Branching on symmetry in a 2-RDM bound: 8 electrons in 6 orbitals of formyl chloride with its C–H bond stretched to 2.10 Å

Formyl chloride (CHClO, SMILES O=CCl), with its C–H bond stretched from 1.10 to 2.10 Å. It lies in the xy plane. Bond lengths in Å: O–C 1.18. We keep 8 electrons in 6 delocalized RHF/6-31G orbitals, named by their main parts, and freeze the other 24. Filled in the mean field: 1 = p(O) + σ(C–H), 2 = πz(O–C) + pz(Cl), 3 = p(O) − σ(C–H), 4 = πz(O–C) − pz(Cl). Empty: 5 = σ*(C–H), 6 = πz*(O–C).

H = Σ h_pq E_pq + ½ Σ (pq|rs)(E_pq E_rs − δ_qr E_ps), where E_pq = a_p†a_q + b_p†b_q, and a and b annihilate up and down electrons. Our bounds are for this finite model, defined by these rounded integrals, with h_pq = h_qp, (pq|rs) = (qp|rs) = (rs|pq) and all others zero. Repulsion integrals under 6 were replaced by their mean field. All energies are in millihartree.
h11 = −3253, h22 = −3237, h33 = −2814, h44 = −2522, h55 = −2349, h66 = −2942, h13 = −331, h15 = −154, h24 = −371, h26 = −66, h35 = 454, h46 = −231
(11|11) = 501, (11|22) = 441, (11|33) = 424, (11|44) = 273, (11|55) = 372, (11|66) = 470, (22|22) = 477, (22|33) = 368, (22|44) = 323, (22|55) = 303, (22|66) = 486, (33|33) = 405, (33|44) = 246, (33|55) = 388, (33|66) = 394, (44|44) = 440, (44|55) = 232, (44|66) = 309, (55|55) = 466, (55|66) = 358, (66|66) = 550
(12|12) = 20, (13|13) = 155, (15|15) = 81, (16|16) = 26, (23|23) = 16, (24|24) = 102, (25|25) = 8, (26|26) = 135, (35|35) = 117, (36|36) = 24, (46|46) = 47, (56|56) = 20
(11|13) = 69, (11|15) = 36, (11|24) = 100, (11|26) = 16, (11|35) = −101, (11|46) = 55, (22|13) = 91, (22|15) = 21, (22|24) = 97, (22|26) = 38, (22|35) = −99, (22|46) = 58, (33|13) = 24, (33|24) = 71, (33|26) = 9, (33|35) = −29, (33|46) = 41, (44|13) = 28, (44|15) = 12, (44|24) = −60, (44|26) = 21, (44|35) = −47, (44|46) = −30, (55|13) = −77, (55|15) = 34, (55|24) = 26, (55|26) = −54, (55|35) = 30, (66|13) = 43, (66|15) = 64, (66|24) = 92, (66|26) = −29, (66|35) = −113, (66|46) = 43
(12|14) = 7, (12|36) = 19, (12|56) = −16, (13|15) = −60, (13|24) = 63, (13|26) = 100, (13|35) = −52, (13|46) = 53, (15|24) = −13, (15|26) = −69, (15|35) = −50, (15|46) = −22, (16|23) = 18, (16|25) = −14, (16|36) = −12, (16|56) = 16, (23|25) = −9, (23|56) = 7, (24|26) = 47, (24|35) = −31, (24|46) = 63, (25|36) = 6, (25|56) = −9, (26|46) = 53, (35|46) = −17, (36|56) = −19

We want a narrow window on the energy E of the lowest singlet. Does symmetry help more than further positivity conditions? The variational 2-RDM (two-electron reduced density matrix) lower bound, or bootstrap, is a semidefinite program. Its unknowns are the one- and two-body moments (expectation values), and it minimizes ⟨H⟩ under conditions that the true state meets. The moments that it finds, the minimizer, need not be those of any state. They can be taken real, and averaged over spin rotations and the changes of orbitals' signs that leave H unchanged. We start with the sum rules ⟨N⟩ = 8, ⟨E_pq N⟩ = 8⟨E_pq⟩ and ⟨S²⟩ = 0, and with ⟨O†O⟩ ≥ 0 for every O that removes two electrons (the P condition), adds two (Q) or moves one (G). Our plan from the start is to branch on a symmetry. In the first step we compare that with some cheap conditions, and then we set a target for the gap. At each later step we try further conditions, going on to larger ones, up to a limit, if none gains much. We shortlist them by their results, and from that list keep the cheapest that meets the target, or else the cheapest that gains at least half as much as the best.

For orbital 1, say, α1 = a1†a1, β1 = b1†b1, α1′ = 1 − α1, n1 = E11, m1 = 2 − n1, S1 is its spin, and z1, s1 and d1 project on zero, single and double occupation. A configuration lists the number of electrons in each orbital. The upper bound comes from a trial state, here the lowest singlet eigenvector, at −14200.349. Its main configurations, with their weights rounded down, are 222200 89.0%, 220220 3.6%, 202202 1.7%, 121220 1.2%, 112211 1.1%, 212102 0.78%. Numbers are computed in floating point unless they are called proved. Proved bounds are rounded outwards. Unproved energies and gains can be off by 1 in their last digit, as we round them so that they add up. Working uses the printed numbers, an expectation value given without working uses the unrounded moments, and a 0 may be a small number rounded.

Step 1. P, Q and G give −14205.508, which leaves a gap of 5.159. We show a few of the moments, rounded, in units of 10⁻⁴. We mostly pick ones that differ a lot from the trial state's, or that a test below depends on.
moment | meaning | trial state | minimizer
z3 | orbital 3 empty | 376 | 424
m3n6 | holes in orbital 3 times electrons in πz*(O–C) | 111 | 390
n5n6 | electrons in σ*(C–H) times electrons in πz*(O–C) | 311 | 665
S1·S2 | spin correlation of orbital 1 and orbital 2 | −54 | −99
E62² | a pair from orbital 2 to πz*(O–C) | −2634 | −2757
E32E65 | electrons from orbital 2 to orbital 3 and from σ*(C–H) to πz*(O–C) | −283 | −450
E61E52 | electrons from orbital 1 to πz*(O–C) and from orbital 2 to σ*(C–H) | −105 | 205
Against the trial state, the minimizer changes the terms of H that move no electrons by +8.52. Among the others, it saves most on moving two electrons from orbitals 1 and 2 to σ*(C–H) and πz*(O–C) (−3.86), then a pair from orbital 2 to πz*(O–C) (−1.65), then an electron from orbital 1 to orbital 3 (−1.52).
With K = n5 + n6 electrons excited, ⟨K(K − 1)⟩/⟨K⟩ would be 1 for double excitations alone. It is 1.09 in the trial state and 1.40 in the minimizer, whose excitations come in larger bunches.

To find the numbered tests, we scan thousands of simple inequalities at the minimizer, and pick a few that it breaks, favouring short ones with a large estimated gain.

Erdahl's T2 condition is ⟨O†O + OO†⟩ ≥ 0 for any sum O of products of a creator followed by two annihilators. The three-body terms cancel.
(1) This tests the amplitude for moving an electron from orbital 1 to orbital 3 with the T2 operators u = b3†a3a5, v = b3†a1a5 and w = b2†a3a6, writing (u,v) for ⟨u†v + vu†⟩.
(u,u) = ⟨α3β3′α5 + α3′β3α5′⟩ = ⟨α3′ − α3′β3′ − α3′α5 + β3′α5⟩ = 509 − 424 − 506 + 481 = 60
(v,v) = ⟨α1β3′α5 + α1′β3α5′⟩ = ⟨α1′ − α1′β3′ − α1′α5 + β3′α5⟩ = 244 − 94 − 240 + 481 = 391
(w,w) = ⟨β2′α3α6 + β2α3′α6′⟩ = ⟨α3′ − β2′α3′ + β2′α6 − α3′α6⟩ = 509 − 41 + 297 − 103 = 662
(u,v) = ⟨−a3†a1 + a3†a1β3′ + a3†a1α5⟩ = −215 + 161 + 212 = 158
(u,w) = ⟨−a6†b3†b2a5⟩ = 153
(v,w) = 0
For O = 5u − 2v − w, (O,O) = 25(60) + 4(391) + 662 − 20(158) − 10(153) + 4(0) = −964, which is impossible. The trial state gives 446. Mixing in 964/1410 ≈ 68% of the trial state would repair it, so alone it can close at most that much of the gap.

T1 is like T2, but for products of three annihilators. Braces limit O to some orbitals. Three sets in braces give the orbitals for each of O's three factors. Doublet or quartet limits O to that spin.
A condition's cost is its number of Lagrange multipliers: one for an equation or inequality, and r(r + 1)/2 for each spin block with r rows, which makes 2034 for P, Q and G. Its least eigenvalue is that of its matrix at the current minimizer, in the moments' units, with a row for each distinct product of operators. Its gain is the rise in the bound when we add it and solve again.
To search for good orbitals for a type of condition, we estimate the gains of many choices, solve with up to three of the most promising, and list the best. Other candidates may just take the orbitals of a numbered test. In all we solve with 10 conditions, and list 5.
condition | cost | least eigenvalue | gain
(1) alone | 1 | – | 0.400
(1) with any coefficients | 6 | −33 | 0.406
T1 on {1,3,5} | 37 | −35 | 0.411
doublet T1 on {2,6}{3,5}{1,3,5} | 136 | −83 | 0.950
doublet T2 on {1,3,6}†{6}{1,3,5} | 171 | −59 | 0.279

Now consider symmetry. Every term of H changes the number of electrons in {1,3,5} by an even amount, so an eigenstate can be taken to have a definite parity there, which is that of the number of singly occupied orbitals.
{1,3,5} is even in the trial state, which requires four inequalities. The minimizer does worst on −s1 + s3 + s5 ≥ 0, with ⟨−s1 + s3 + s5⟩ = −303 + 169 + 217 = 83, which passes this test.

We can ask that a few orbitals have a positive reduced density matrix, with only the electron numbers and spins that the other orbitals can complete. Its higher moments are new unknowns, shared with any other condition on those orbitals.
We can add the density matrix of such a set with both parities, or branch: solve once with only its even states and once with only its odd ones, and take the lower of the two bounds.
orbitals | both parities | even | odd | gain
{1,3,5} | −14204.792 | −14204.664 | −13976.915 | 0.844
As planned, we branch on {1,3,5}, which gains less than the best of the conditions above, even though we put a low cap on their cost. The density matrix with both parities already gives 0.716 of that gain. Adding all of T1 instead would gain 3.332 at a cost of 2695. The odd branch is already above the trial state, so only the even one needs more work, and its gap is 4.315. We set a target of 1. From now on, a density matrix keeps only the states that can occur in that branch.

Step 2.
moment | meaning | trial state | minimizer
d6 | πz*(O–C) doubly occupied | 317 | 398
m2n6 | holes in orbital 2 times electrons in πz*(O–C) | 1112 | 1266
m3n6 | holes in orbital 3 times electrons in πz*(O–C) | 111 | 294
n5n6 | electrons in σ*(C–H) times electrons in πz*(O–C) | 311 | 569
E51E62 | electrons from orbital 1 to σ*(C–H) and from orbital 2 to πz*(O–C) | 1817 | 1976
⟨K(K − 1)⟩/⟨K⟩ is 1.34, against 1.09 in the trial state.

(2) The spin of orbital 1 can couple to πz*(O–C) only while that holds one electron, and S1·S6 is −¾ in a singlet and ¼ in a triplet. So S1·S6 ≤ ¼ s6.
⟨¼ s6 − S1·S6⟩ = ¼(148) − 59 = −22, which is impossible. The trial state gives 19.3.

(3) This tests the amplitude for moving two electrons from orbital 2 and σ*(C–H) to orbital 3 and πz*(O–C) with the T1 operators u = a2b5a6, v = a4b5a6 and w = a3a6b6.
(u,u) = ⟨α2β5α6 + α2′β5′α6′⟩ = ⟨α2′ − α2′β5 − α2′α6 + β5α6⟩ = 347 − 104 − 345 + 154 = 52
(v,v) = ⟨α4β5α6 + α4′β5′α6′⟩ = ⟨α4′ − α4′β5 − α4′α6 + β5α6⟩ = 113 − 37 − 112 + 154 = 118
(w,w) = ⟨α3α6β6 + α3′α6′β6′⟩ = ⟨α3′ − α3′α6 − α3′β6 + α6β6⟩ = 499 − 79 − 68 + 398 = 750
(u,v) = ⟨−a4†a2 + a4†a2β5 + a4†a2α6⟩ = −(−175) + (−48) + (−176) = −49
(u,w) = ⟨−a3†b6†b5a2⟩ = 148
(v,w) = ⟨−a3†b6†b5a4⟩ = 68
For O = 4u + 2v − w, (O,O) = 16(52) + 4(118) + 750 + 16(−49) − 8(148) − 4(68) = −186, which is impossible. The trial state gives 397. So alone it can close at most 186/583 ≈ 32% of the gap.

T2′ extends T2 by letting each of its two squares add its own single annihilators, on any of the same orbitals, to O. A density matrix has a row for each allowed state. Higher moments are chosen to make the least eigenvalue as large as possible, even where kept conditions share them.
We solve with 17 conditions, and list 9.
condition | cost | least eigenvalue | gain
(3) alone | 1 | – | 0.060
density matrix of {1,6} | 15 | −11 | 0.143
T2 on {6}†{6}{1,3,5} | 27 | −67 | 0.313
(2) for every choice of orbitals | 30 | – | 0.143
T1 on {2,4,6} | 37 | −2.2 | 0.002
quartet T2 on {1,5,6} | 45 | −18 | 0.083
T1 on {6}{5,6}{2,3,4} | 51 | −28 | 0.236
doublet T1 on {2,6}{3,5}{1,3,5} | 136 | −78 | 0.908
T2′ on {1,5}†{6}{2,4} | 181 | −34 | 0.323
We keep doublet T1 on {2,6}{3,5}{1,3,5}, and the gap falls to 3.407.

Step 3.
moment | meaning | trial state | minimizer
n6 | electrons in πz*(O–C) | 847 | 919
m4n5 | holes in orbital 4 times electrons in σ*(C–H) | 67 | 140
n5n6 | electrons in σ*(C–H) times electrons in πz*(O–C) | 311 | 464
E62² | a pair from orbital 2 to πz*(O–C) | −2634 | −2785
E51E62 | electrons from orbital 1 to σ*(C–H) and from orbital 2 to πz*(O–C) | 1817 | 1919

We solve with 18 conditions, and list 7.
condition | cost | least eigenvalue | gain
quartet T2 on {2,4,6} | 45 | −5.4 | 0.035
T2 on {1,5}†{6}{2,4} | 46 | −20 | 0.165
density matrix of {2,4,6} | 49 | −8.0 | 0.321
density matrix of {1,3,5,6} | 159 | −7.2 | 1.389
T1 on {2,3,4,6} | 220 | −10 | 0.056
T1 on {2,6}{1,3,5}{2,4,6} | 345 | −34 | 0.499
T2 on {2,4,6}†{1,3,5}{1,3,5} | 423 | −30 | 0.691
We keep the density matrix of {1,3,5,6}, and the gap falls to 2.018.

Step 4.
moment | meaning | trial state | minimizer
m4 | holes in orbital 4 | 185 | 217
n6 | electrons in πz*(O–C) | 847 | 898
m4n5 | holes in orbital 4 times electrons in σ*(C–H) | 67 | 112
E51² | a pair from orbital 1 to σ*(C–H) | −1335 | −1467
E62² | a pair from orbital 2 to πz*(O–C) | −2634 | −2750
Against the trial state, the minimizer changes the terms of H that move no electrons by +3.59. Among the others, it saves most on moving a pair from orbital 2 to πz*(O–C) (−1.56), then a pair from orbital 1 to σ*(C–H) (−1.07), then two electrons from orbitals 1 and 2 to σ*(C–H) and πz*(O–C) (−0.96).

A triangle inequality says that the probabilities of an occupation pattern on three spin orbitals and of its opposite have a nonnegative sum.
We solve with 12 conditions, and list 6.
condition | cost | least eigenvalue | gain
quartet T2 on {2,4,6} | 45 | −0.27 | 0.000
T2 on {1,3,5}†{6}{2,4,6} | 141 | −18 | 0.162
T1 on {6}{1,3,5}{2,4,6} | 141 | −6.5 | 0.025
density matrix of {1,2,5,6} | 364 | −1.9 | 0.733
T2 on {2,4,6}†{1,3,5}{1,3,5} | 423 | −18 | 0.202
all triangle inequalities | 440 | 12 | 0.000
We keep the density matrix of {1,2,5,6}, and the gap falls to 1.285.

Step 5.
moment | meaning | trial state | minimizer
n6 | electrons in πz*(O–C) | 847 | 875
S2·S5 | spin correlation of orbital 2 and σ*(C–H) | 16 | 27
S3·S6 | spin correlation of orbital 3 and πz*(O–C) | −21 | −14
E53² | a pair from orbital 3 to σ*(C–H) | −3699 | −3767
E51E62 | electrons from orbital 1 to σ*(C–H) and from orbital 2 to πz*(O–C) | 1817 | 1911

We solve with 24 conditions, and list 12.
condition | cost | least eigenvalue | gain
T1 on {1,2,3} | 37 | 8989 | 0.000
density matrix of {1,2,3,5} | 159 | −0.81 | 0.186
T1 on {2,4,6}{2,4,6}{2,3,5,6} | 379 | −2.8 | 0.004
T2′ on {1,3,5}†{6}{2,4,6} | 399 | −6.7 | 0.016
T2 on {2,4,6}†{1,3,5}{1,3,5} | 423 | −6.0 | 0.022
T2′ on {1,2,3} | 606 | 12 | 0.000
quartet T2 on {1,2,3,4,5,6}†{1,5,6}{3,5,6} | 666 | −7.5 | 0.051
T1 on {1,2,3,4,6} | 875 | −3.2 | 0.012
T2′ on {1,2,3}†{1,3}{3,5,6} | 1066 | −1.4 | 0.005
all of T1 | 2695 | −17 | 0.225
quartet T2 on {1,2,3,5,6}†{1,3,4,5,6}{2,3,4,5,6} | 2850 | −15 | 0.463
T2′ on {1,2,3,5} | 2928 | −0.20 | 0.001
The last addition has cut the gain of T2 on {2,4,6}†{1,3,5}{1,3,5} from 0.202 to 0.022. We keep quartet T2 on {1,2,3,5,6}†{1,3,4,5,6}{2,3,4,5,6}, and the gap falls to 0.822.

That meets the target. Without branching, the same additions and the density matrix of {1,3,5} with both parities would leave 0.855. For comparison, the even branch would leave 1.728 with all of T1 at a cost of 2695, or 0.102 with all of T2′ at a cost of 30201.

For the conditions that we kept, the Lagrange multipliers write H as a constant plus terms with nonnegative expectation values (a sum-of-squares certificate, too long to print). Rounding them and the trial state, checking in exact arithmetic and rounding the result outwards proves that the odd branch is at least −13976.916, and that −14201.172 ≤ E ≤ −14200.349.
Evaluating the certificate in the trial state shows where the remaining gap is, rounded so as to add up: 0.089 in Q, 0.437 in G, 0.001 in the density matrix of {1,3,5}, 0.039 in the density matrix of {1,3,5,6}, 0.086 in the density matrix of {1,2,5,6} and 0.170 in quartet T2 on {1,2,3,5,6}†{1,3,4,5,6}{2,3,4,5,6}. The other conditions have under 0.001 each.